Temple–Kato bounds from the top down for a linear rotor in an axial field

(a) A linear rotor has H = L² + V with V = cos²θ − (1/2) cos³θ, in units of its rotational constant. E₀ < E₁ < … are its levels with L_z = 1. Starting from a crude lower bound on E₂, enclose E₁ and then E₀.
(b) As in (a), with V = cos²θ − cos³θ.
(c) As in (a), with V = cos²θ − 2 cos³θ.

Bounds are rounded outwards (lower ones down, upper ones up), and energy variances are rounded up. Gaps and percentages come from the rounded numbers as printed.

(a) Writing ψ = f(θ) sin θ e^(iϕ) turns H into −∇² + V on f, where ∇²f = f″ + 3f′ cot θ, with weight sin³θ, and V gains the constant 2. With c = cos θ ∈ [−1, 1] and the constant 2 included, V = −c³/2 + c² + 2.

Without V, level n is n(n + 3). Since
  V − 2 = c² − c³/2 = c²(1 − c/2) ≥ 0
min–max gives E₂ ≥ 10 + 2 = 12.

Write η for a state's mean energy and σ² for its variance. For χ = c, (H − 6)χ = c³ − c⁴/2. Averaging over the normalized measure, ⟨cⁿ⁺²⟩/⟨cⁿ⟩ = (n + 1)/(n + 5) and odd moments vanish, so ⟨c²⟩ = 1/5, ⟨c⁴⟩ = 3/35, ⟨c⁶⟩ = 1/21 and ⟨c⁸⟩ = 1/33. Then
  ‖χ‖² = ⟨c²⟩ = 1/5
  (χ, (H − 6)χ) = ⟨−c⁵/2 + c⁴⟩ = 3/35
  ‖(H − 6)χ‖² = ⟨c⁸/4 − c⁷ + c⁶⟩ = 1/132 + 1/21 = 17/308
so η₁ = 6 + (3/35)/(1/5) = 45/7 and σ₁² = (17/308)/(1/5) − (3/7)² = 199/2156. As (H − E₁)(H − 12) ≥ 0, E₁ ≥ 45/7 − (199/2156)/(12 − 45/7) = 11003/1716 > 6.4120.

Now E₁ ≥ 19/3 serves in Temple's inequality for the lowest level. For f = 1, (H − 2)f = c² − c³/2. With the same moments,
  (f, (H − 2)f) = ⟨−c³/2 + c²⟩ = 1/5
  ‖(H − 2)f‖² = ⟨c⁶/4 − c⁵ + c⁴⟩ = 1/84 + 3/35 = 41/420
so η = 2 + 1/5 = 11/5 and σ² = 41/420 − (1/5)² = 121/2100. Thus E₀ ≥ 11/5 − (121/2100)/(19/3 − 11/5) = 3795/1736 > 2.1860.

Since E₀ ≤ 11/5, also (H − 11/5)(H − E₁) ≥ 0, and χ gives Kato's E₁ ≤ 45/7 + (199/2156)/(45/7 − 11/5) = 42005/6512 < 6.4504.

So 2.1860 ≤ E₀ ≤ 2.2000, a gap of 0.64% of the height above the bottom of the well. Numerically (uncertified) E₀ ≈ 2.19342. On the same scale the lower bound misses it by 0.34%, and the upper by 0.30%. The interval 6.4120 ≤ E₁ ≤ 6.4504, around the numerical 6.42244, is 0.91% of the numerical spacing.

(b) With c = cos θ ∈ [−1, 1] and the constant 2 included, V = −c³ + c² + 2.

Without V, level n is n(n + 3). Since
  V − 2 = c² − c³ = c²(1 − c) ≥ 0
min–max gives E₂ ≥ 10 + 2 = 12.

For χ = −1/40 + c + c²/8, (H − 6)χ = −c⁵/8 − 7c⁴/8 + 41c³/40 + 29c²/40 − 3/20. Averaging over the normalized measure, ⟨cⁿ⁺²⟩/⟨cⁿ⟩ = (n + 1)/(n + 5) and odd moments vanish, so ⟨c²⟩ = 1/5, ⟨c⁴⟩ = 3/35, ⟨c⁶⟩ = 1/21, ⟨c⁸⟩ = 1/33 and ⟨c¹⁰⟩ = 3/143. Then
  ‖χ‖² = ⟨c⁴/64 + c³/4 + 159c²/160 − c/20 + 1/1600⟩ = 3/2240 + 159/800 + 1/1600 = 281/1400
  (χ, (H − 6)χ) = ⟨−c⁷/64 − 15c⁶/64 − 119c⁵/160 + 91c⁴/80 + 1119c³/1600 − 59c²/1600 − 3c/20 + 3/800⟩ = −5/448 + 39/400 − 59/8000 + 3/800 = 579/7000
  ‖(H − 6)χ‖² = ⟨c¹⁰/64 + 7c⁹/32 + 163c⁸/320 − 79c⁷/40 − 349c⁶/1600 + 1219c⁵/800 + 1261c⁴/1600 − 123c³/400 − 87c²/400 + 9/400⟩ = 3/9152 + 163/10560 − 349/33600 + 3783/56000 − 87/2000 + 9/400 = 3713/71500
so η₁ = 6 + (579/7000)/(281/1400) = 9009/1405 and σ₁² = (3713/71500)/(281/1400) − (579/1405)² < 0.089. As (H − E₁)(H − 12) ≥ 0, E₁ ≥ 9009/1405 − 0.089/(12 − 9009/1405) > 6.39617.

Now E₁ ≥ 19/3 serves in Temple's inequality for the lowest level. For f = 1 + c/12 − c²/12, (H − 2)f = c⁵/12 − c⁴/6 − 11c³/12 + c²/6 + c/3 + 1/6. With the same moments,
  ‖f‖² = ⟨c⁴/144 − c³/72 − 23c²/144 + c/6 + 1⟩ = 1/1680 − 23/720 + 1 = 2441/2520
  (f, (H − 2)f) = ⟨−c⁷/144 + c⁶/48 + 7c⁵/48 − 37c⁴/144 − 67c³/72 + 13c²/72 + 25c/72 + 1/6⟩ = 1/1008 − 37/1680 + 13/360 + 1/6 = 229/1260
  ‖(H − 2)f‖² = ⟨c¹⁰/144 − c⁹/36 − c⁸/8 + c⁷/3 + 121c⁶/144 − 7c⁵/18 − 23c⁴/36 − 7c³/36 + c²/6 + c/9 + 1/36⟩ = 1/6864 − 1/264 + 121/3024 − 23/420 + 1/30 + 1/36 = 5773/135135
so η = 2 + (229/1260)/(2441/2520) = 5340/2441 and σ² = (5773/135135)/(2441/2520) − (458/2441)² < 0.0089. Thus E₀ ≥ 5340/2441 − 0.0089/(19/3 − 5340/2441) > 2.18548.

Since E₀ ≤ 5340/2441, also (H − 5340/2441)(H − E₁) ≥ 0, and χ gives Kato's E₁ ≤ 9009/1405 + 0.089/(9009/1405 − 5340/2441) < 6.43317.

So 2.18548 ≤ E₀ ≤ 2.18763, a gap of 0.098% of the height above the bottom of the well. Numerically (uncertified) E₀ ≈ 2.187039. On the same scale the lower bound misses it by 0.071%, and the upper by 0.027%. The interval 6.39617 ≤ E₁ ≤ 6.43317, around the numerical 6.415684, is 0.87% of the numerical spacing. Note that η₁ ≈ 6.412100 lies below E₁, so it is no upper bound.

(c) With c = cos θ ∈ [−1, 1] and the constant 2 included, V = −2c³ + c² + 2.

Without V, level n is n(n + 3). Since
  V − 1 = −2c³ + c² + 1 = (1 − c)[2(c + 1/4)² + 7/8] ≥ 0
min–max gives E₂ ≥ 10 + 1 = 11.

For χ = −1/10 + c + 3c²/10, (H − 6)χ = −3c⁵/5 − 17c⁴/10 + 6c³/5 + 17c²/10 − 1/5. Averaging over the normalized measure, ⟨cⁿ⁺²⟩/⟨cⁿ⟩ = (n + 1)/(n + 5) and odd moments vanish, so ⟨c²⟩ = 1/5, ⟨c⁴⟩ = 3/35, ⟨c⁶⟩ = 1/21, ⟨c⁸⟩ = 1/33 and ⟨c¹⁰⟩ = 3/143. Then
  ‖χ‖² = ⟨9c⁴/100 + 3c³/5 + 47c²/50 − c/5 + 1/100⟩ = 27/3500 + 47/250 + 1/100 = 36/175
  (χ, (H − 6)χ) = ⟨−9c⁷/50 − 111c⁶/100 − 32c⁵/25 + 47c⁴/25 + 79c³/50 − 23c²/100 − c/5 + 1/50⟩ = −37/700 + 141/875 − 23/500 + 1/50 = 72/875
  ‖(H − 6)χ‖² = ⟨9c¹⁰/25 + 51c⁹/25 + 29c⁸/20 − 153c⁷/25 − 217c⁶/50 + 108c⁵/25 + 357c⁴/100 − 12c³/25 − 17c²/25 + 1/25⟩ = 27/3575 + 29/660 − 31/150 + 153/500 − 17/125 + 1/25 = 196/3575
so η₁ = 6 + (72/875)/(36/175) = 32/5 and σ₁² = (196/3575)/(36/175) − (2/5)² < 0.107. As (H − E₁)(H − 11) ≥ 0, E₁ ≥ 32/5 − 0.107/(11 − 32/5) = 29333/4600 > 6.3767.

Now E₁ ≥ 19/3 serves in Temple's inequality for the lowest level. For f = 1 + c/8 − c²/8, (H − 2)f = c⁵/4 − 3c⁴/8 − 15c³/8 − c²/4 + c/2 + 1/4. With the same moments,
  ‖f‖² = ⟨c⁴/64 − c³/32 − 15c²/64 + c/4 + 1⟩ = 3/2240 − 3/64 + 1 = 1069/1120
  (f, (H − 2)f) = ⟨−c⁷/32 + 5c⁶/64 + 7c⁵/16 − 37c⁴/64 − 63c³/32 − 7c²/32 + 17c/32 + 1/4⟩ = 5/1344 − 111/2240 − 7/160 + 1/4 = 77/480
  ‖(H − 2)f‖² = ⟨c¹⁰/16 − 3c⁹/16 − 51c⁸/64 + 41c⁷/32 + 253c⁶/64 + 11c⁵/16 − 2c⁴ − 19c³/16 + c²/8 + c/4 + 1/16⟩ = 3/2288 − 17/704 + 253/1344 − 6/35 + 1/40 + 1/16 = 3559/43680
so η = 2 + (77/480)/(1069/1120) = 6953/3207 and σ² = (3559/43680)/(1069/1120) − (539/3207)² < 0.0572. Thus E₀ ≥ 6953/3207 − 0.0572/(19/3 − 6953/3207) > 2.1543.

Since E₀ ≤ 6953/3207, also (H − 6953/3207)(H − E₁) ≥ 0, and χ gives Kato's E₁ ≤ 32/5 + 0.107/(32/5 − 6953/3207) < 6.4253.

So 2.1543 ≤ E₀ ≤ 2.1681, a gap of 0.44% of the height above the bottom of the well (3.16). Numerically (uncertified) E₀ ≈ 2.16140. On the same scale the lower bound misses it by 0.22%, and the upper by 0.21%. The interval 6.3767 ≤ E₁ ≤ 6.4253, around the numerical 6.38891, is 1.1% of the numerical spacing.